A ground-state mean from energy bounds: a multi-spin Ising model in a transverse field on an infinite chain with bonds up to third neighbours

Each site has a spin ½ with Pauli matrices X, Y, Z, and a string is a product of these. H is the sum of h over all shifts of the site numbers. Its ground-state energy is e₀ for each copy of h. Enclose ⟨O⟩ in any ground state that those shifts leave unchanged, for
  (a) h = −Z₁Z₂Z₃ − Z₁Z₂Z₄ − Z₁Z₃Z₄ − X₁
    O = Z₁Z₂Z₃ + Z₁Z₂Z₄ + Z₁Z₃Z₄
  (b) h = 3Z₁Z₂Z₃ + 3Z₁Z₂Z₄ + 3Z₁Z₃Z₄ − 2X₁
    O = X₁
  (c) h = −Z₁Z₂Z₃ − 4Z₁Z₂Z₄ − Z₁Z₃Z₄ − 2X₁
    O = X₁
  (d) h = −3Z₁Z₂Z₃ − 3Z₁Z₂Z₄ − 3Z₁Z₃Z₄ − 2X₁
    O = X₁

Bounds are rounded outwards (lower ones down, upper ones up). Percentages come from the rounded numbers as printed.

(a) For an upper bound, take the uniform mixture with Z₁Z₂Z₃ = Z₁Z₂Z₄ = 1, repeated every two sites. Only products of the fixed strings have nonzero means, so ⟨Z₁Z₃Z₄⟩ = ⟨Z₂Z₃Z₄⟩ = ⟨Z₂Z₃Z₅⟩ = ⟨Z₂Z₄Z₅⟩ = 1, ⟨X₁⟩ = ⟨X₂⟩ = 0. The terms of h and of its shift by 1 give e₀ ≤ [−1 − 1 − 1 − 1 − 1 − 1]/2 = −3.

From here on, consider only states that H's shifts leave unchanged, so that a string and its shifts have the same mean. If K = h + λO has ⟨K⟩ ≥ L in every such state, then in a ground state λ⟨O⟩ is at least L minus the trial energy.

For λ = 1/2, K = −(1/2)Z₁Z₂Z₃ − (1/2)Z₁Z₂Z₄ − (1/2)Z₁Z₃Z₄ − X₁. On any set of mutually anticommuting strings P, Σ⟨P⟩² ≤ 1, because the operator Σ⟨P⟩P has the mean Σ⟨P⟩² and squares to that same number. These inequalities can be added with weights. The weighted sets
  1 × {Z₁Z₂Z₃, X₁}
  1 × {Z₁Z₂Z₄, X₁}
  1 × {Z₁Z₃Z₄, X₁}
add up to ⟨Z₁Z₂Z₃⟩² + ⟨Z₁Z₂Z₄⟩² + ⟨Z₁Z₃Z₄⟩² + 3⟨X₁⟩² ≤ 3. By Cauchy–Schwarz, with each squared coupling divided by its coefficient in that sum,
  ⟨K⟩² ≤ 3·((1/4)/1 + (1/4)/1 + (1/4)/1 + 1/3) = 13/4,
so ⟨O⟩ ≥ (−√(13/4) + 3)/(1/2) ≥ 2.394.

From above we keep the trivial ⟨O⟩ ≤ 3.

Hence 2.394 ≤ ⟨O⟩ ≤ 3.000, which is 10% of [−3, 3]. Numerically (uncertified, on a ring of 12 sites) ⟨O⟩ ≈ 2.943.

(b) For an upper bound, take the uniform mixture with Z₁Z₂Z₃ = Z₁Z₂Z₄ = −1, repeated every two sites. Then ⟨Z₁Z₃Z₄⟩ = ⟨Z₂Z₃Z₄⟩ = ⟨Z₂Z₃Z₅⟩ = ⟨Z₂Z₄Z₅⟩ = −1, ⟨X₁⟩ = ⟨X₂⟩ = 0. The terms of h and of its shift by 1 give e₀ ≤ [3·(−1) + 3·(−1) + 3·(−1) + 3·(−1) + 3·(−1) + 3·(−1)]/2 = −9.

For λ = 2, K = 3Z₁Z₂Z₃ + 3Z₁Z₂Z₄ + 3Z₁Z₃Z₄. The weighted sets
  1 × {Z₁Z₂Z₃}
  1 × {Z₁Z₂Z₄}
  1 × {Z₁Z₃Z₄}
add up to ⟨Z₁Z₂Z₃⟩² + ⟨Z₁Z₂Z₄⟩² + ⟨Z₁Z₃Z₄⟩² ≤ 3. By Cauchy–Schwarz,
  ⟨K⟩² ≤ 3·(9 + 9 + 9) = 81,
so ⟨O⟩ ≥ (−√81 + 9)/2 ≥ 0.000.

For λ = −2, K = 3Z₁Z₂Z₃ + 3Z₁Z₂Z₄ + 3Z₁Z₃Z₄ − 4X₁. The weighted sets
  1 × {Z₁Z₂Z₃, X₁}
  1 × {Z₁Z₂Z₄, X₁}
  1 × {Z₁Z₃Z₄, X₁}
add up to ⟨Z₁Z₂Z₃⟩² + ⟨Z₁Z₂Z₄⟩² + ⟨Z₁Z₃Z₄⟩² + 3⟨X₁⟩² ≤ 3. By Cauchy–Schwarz,
  ⟨K⟩² ≤ 3·(9 + 9 + 9 + 16/3) = 97,
so ⟨O⟩ ≤ (√97 − 9)/2 ≤ 0.425.

Hence 0.000 ≤ ⟨O⟩ ≤ 0.425, which is 21% of [−1, 1]. Numerically ⟨O⟩ ≈ 0.075.

(c) For an upper bound, take the state (unnormalized, with Z = 1 on ↑), repeated every two sites:
  |↑↑⟩ on sites 1 and 4, with ⟨X₁⟩ = ⟨X₄⟩ = 0, ⟨Z₁⟩ = ⟨Z₄⟩ = ⟨Z₁Z₄⟩ = 1
A term's mean is the product of its parts' means in the blocks. The terms of h and of its shift by 1 give e₀ ≤ [−1 − 4 − 1 − 1 − 4 − 1]/2 = −6.

For λ = 2, K = −Z₁Z₂Z₃ − 4Z₁Z₂Z₄ − Z₁Z₃Z₄. The weighted sets
  1 × {Z₁Z₂Z₃}
  4 × {Z₁Z₂Z₄}
  1 × {Z₁Z₃Z₄}
add up to ⟨Z₁Z₂Z₃⟩² + 4⟨Z₁Z₂Z₄⟩² + ⟨Z₁Z₃Z₄⟩² ≤ 6. By Cauchy–Schwarz,
  ⟨K⟩² ≤ 6·(1 + 16/4 + 1) = 36,
so ⟨O⟩ ≥ (−√36 + 6)/2 ≥ 0.000.

For λ = −3, K = −Z₁Z₂Z₃ − 4Z₁Z₂Z₄ − Z₁Z₃Z₄ − 5X₁. The weighted sets
  1 × {Z₁Z₂Z₃, X₁}
  4 × {Z₁Z₂Z₄, X₁}
  1 × {Z₁Z₃Z₄, X₁}
add up to ⟨Z₁Z₂Z₃⟩² + 4⟨Z₁Z₂Z₄⟩² + ⟨Z₁Z₃Z₄⟩² + 6⟨X₁⟩² ≤ 6. By Cauchy–Schwarz,
  ⟨K⟩² ≤ 6·(1 + 16/4 + 1 + 25/6) = 61,
so ⟨O⟩ ≤ (√61 − 6)/3 ≤ 0.604.

Hence 0.000 ≤ ⟨O⟩ ≤ 0.604, which is 30% of [−1, 1]. Numerically ⟨O⟩ ≈ 0.113.

(d) For an upper bound, take the uniform mixture with Z₁Z₂Z₃ = Z₁Z₂Z₄ = 1, repeated every two sites. Then ⟨Z₁Z₃Z₄⟩ = ⟨Z₂Z₃Z₄⟩ = ⟨Z₂Z₃Z₅⟩ = ⟨Z₂Z₄Z₅⟩ = 1, ⟨X₁⟩ = ⟨X₂⟩ = 0. The terms of h and of its shift by 1 give e₀ ≤ [−3 − 3 − 3 − 3 − 3 − 3]/2 = −9.

For λ = 2, K = −3Z₁Z₂Z₃ − 3Z₁Z₂Z₄ − 3Z₁Z₃Z₄. The weighted sets
  1 × {Z₁Z₂Z₃}
  1 × {Z₁Z₂Z₄}
  1 × {Z₁Z₃Z₄}
add up to ⟨Z₁Z₂Z₃⟩² + ⟨Z₁Z₂Z₄⟩² + ⟨Z₁Z₃Z₄⟩² ≤ 3. By Cauchy–Schwarz,
  ⟨K⟩² ≤ 3·(9 + 9 + 9) = 81,
so ⟨O⟩ ≥ (−√81 + 9)/2 ≥ 0.000.

For λ = −2, K = −3Z₁Z₂Z₃ − 3Z₁Z₂Z₄ − 3Z₁Z₃Z₄ − 4X₁. The weighted sets
  1 × {Z₁Z₂Z₃, X₁}
  1 × {Z₁Z₂Z₄, X₁}
  1 × {Z₁Z₃Z₄, X₁}
add up to ⟨Z₁Z₂Z₃⟩² + ⟨Z₁Z₂Z₄⟩² + ⟨Z₁Z₃Z₄⟩² + 3⟨X₁⟩² ≤ 3. By Cauchy–Schwarz,
  ⟨K⟩² ≤ 3·(9 + 9 + 9 + 16/3) = 97,
so ⟨O⟩ ≤ (√97 − 9)/2 ≤ 0.425.

Hence 0.000 ≤ ⟨O⟩ ≤ 0.425, which is 21% of [−1, 1]. Numerically ⟨O⟩ ≈ 0.075.